Where the heavier nuclei go in HeH₄⁵⁺ as a piece of the square lattice

Sites 1–5 are fixed in the xy plane at (0,0), (0,1), (1,1), (2,1) and (3,1), in units of 1.1. Arrangement I has He on 1; II has He on 2; III has He on 3; IV has He on 4; V has He on 5. The other sites hold protons. An electron in ℝ³ has H = −½Δ − Σ Zᵢ/rᵢ in atomic units, Zᵢ being the 5 charges and rᵢ its distances to them. How do I, II, III, IV and V rank by the ground energy E, and by E + U with the nuclear repulsion U?

Bounds are rounded outwards (lower ones down, upper ones up). Differences and the percentage come from the printed bounds.

First, each one's point group, its repulsion, and the upper bound from an atomic orbital exp(−Zᵢrᵢ) on the best site:
I (Cs): U = 5/1.1 + 2/√2.42 + 2/2.2 + 2/√6.05 + 1/3.3 + 2/√12.1 is in [8.43129, 8.43130]. Site 1 feels the potential 1/1.1 + 1/1.56 + 1/2.46 + 1/3.48 ≈ 2.24, and gives E ≤ −4.20.
II (Cs): U = 6/1.1 + 1/√2.42 + 3/2.2 + 1/√6.05 + 2/3.3 + 1/√12.1 is in [8.76110, 8.76111]. Site 2 feels the potential 2/1.1 + 1/2.2 + 1/3.3 ≈ 2.58, and gives E ≤ −4.50.
III (Cs): U = 6/1.1 + 2/√2.42 + 3/2.2 + 1/√6.05 + 1/3.3 + 1/√12.1 is in [9.10089, 9.10090]. Site 3 feels the potential 2/1.1 + 1/1.56 + 1/2.2 ≈ 2.91, and gives E ≤ −4.83.
IV (Cs): U = 6/1.1 + 1/√2.42 + 3/2.2 + 2/√6.05 + 1/3.3 + 1/√12.1 is in [8.86463, 8.86464]. Site 4 feels the potential 2/1.1 + 1/2.2 + 1/2.46 ≈ 2.68, and gives E ≤ −4.60.
V (Cs): U = 5/1.1 + 1/√2.42 + 3/2.2 + 1/√6.05 + 2/3.3 + 2/√12.1 is in [8.13949, 8.13950]. Site 5 feels the potential 1/1.1 + 1/2.2 + 1/3.3 + 1/3.48 ≈ 1.95, and gives E ≤ −3.91.

By Lieb's monotonicity theorem, E can't fall if none of the 10 distances shrinks. No matching of equal nuclei does that for any two of I, II, III, IV and V.

Write E = −k²/2. Relative to −½Δ + k²/2, each k/rᵢ has the eigenvalue 1/n on the nth shell of Sturmians (hydrogen orbitals with exponent k) about its site. Raising these to 1/(N+1) past shell N can only strengthen the attraction, and dropping them only weaken it, so finite matrices enclose E (Birman–Schwinger). The table has these enclosures, and how many of the 10 pairs they order.
N | I | II | III | IV | V | by E | by E+U | time
2 | [−5.74, −3.27] | [−5.85, −3.48] | [−5.86, −3.54] | [−5.83, −3.35] | [−5.71, −2.95] | 0 | 0 | 0.2 s
4 | [−4.72, −4.02] | [−4.95, −4.26] | [−5.07, −4.58] | [−4.91, −4.31] | [−4.51, −3.73] | 1 | 0 | 0.2 s
6 | [−4.54, −4.29] | [−4.78, −4.54] | [−4.97, −4.83] | [−4.78, −4.60] | [−4.27, −4.00] | 8 | 0 | 0.4 s
8 | [−4.488, −4.389] | [−4.733, −4.636] | [−4.946, −4.887] | [−4.739, −4.663] | [−4.21, −4.09] | 9 | 6 | 1.3 s
11 | [−4.467, −4.427] | [−4.714, −4.675] | [−4.934, −4.908] | [−4.724, −4.691] | [−4.182, −4.134] | 9 | 8 | 8.5 s

N = 11 leaves open II/IV in E, and I/V, III/IV in E + U. The ground state is invariant under its point group, and the same shells give a floor ρ under the second invariant level. So an invariant Gaussian trial function with variance σ² has Temple's E ≥ ⟨H⟩ − σ²/(ρ − ⟨H⟩).
I: 410 functions (23 s) give E ≤ ⟨H⟩ ≤ −4.452236 and σ² ≤ 0.000146; with ρ = −3.5, E(I) ≥ −4.452236 − 0.000146/0.952236 ≥ −4.45239.
II: 410 functions (23 s) give E ≤ ⟨H⟩ ≤ −4.699564 and σ² ≤ 0.000140; with ρ = −3.46, E(II) ≥ −4.699564 − 0.000140/1.239564 ≥ −4.69968.
III: 410 functions (22 s) give E ≤ ⟨H⟩ ≤ −4.923847 and σ² ≤ 0.000156; with ρ = −3.44, E(III) ≥ −4.923847 − 0.000156/1.483847 ≥ −4.92396.
IV: 410 functions (26 s) give E ≤ ⟨H⟩ ≤ −4.711351 and σ² ≤ 0.000146; with ρ = −3.59, E(IV) ≥ −4.711351 − 0.000146/1.121351 ≥ −4.71149.
V: 410 functions (23 s) give E ≤ ⟨H⟩ ≤ −4.163331 and σ² ≤ 0.000125; with ρ = −3.58, E(V) ≥ −4.163331 − 0.000125/0.583331 ≥ −4.16355.

With the best bounds above, the differences in E are IV − III in [0.21235, 0.21261], II − IV in [0.01167, 0.01193], I − II in [0.24717, 0.24745] and V − I in [0.28868, 0.28906]. So III < IV < II < I < V. The widest enclosure is 0.029% of the least difference between III and V, 0.760297. The differences in E + U are I − V in [0.00273, 0.00313], II − I in [0.08235, 0.08265], IV − II in [0.09159, 0.09187] and III − IV in [0.02364, 0.02392]. So V < I < II < IV < III.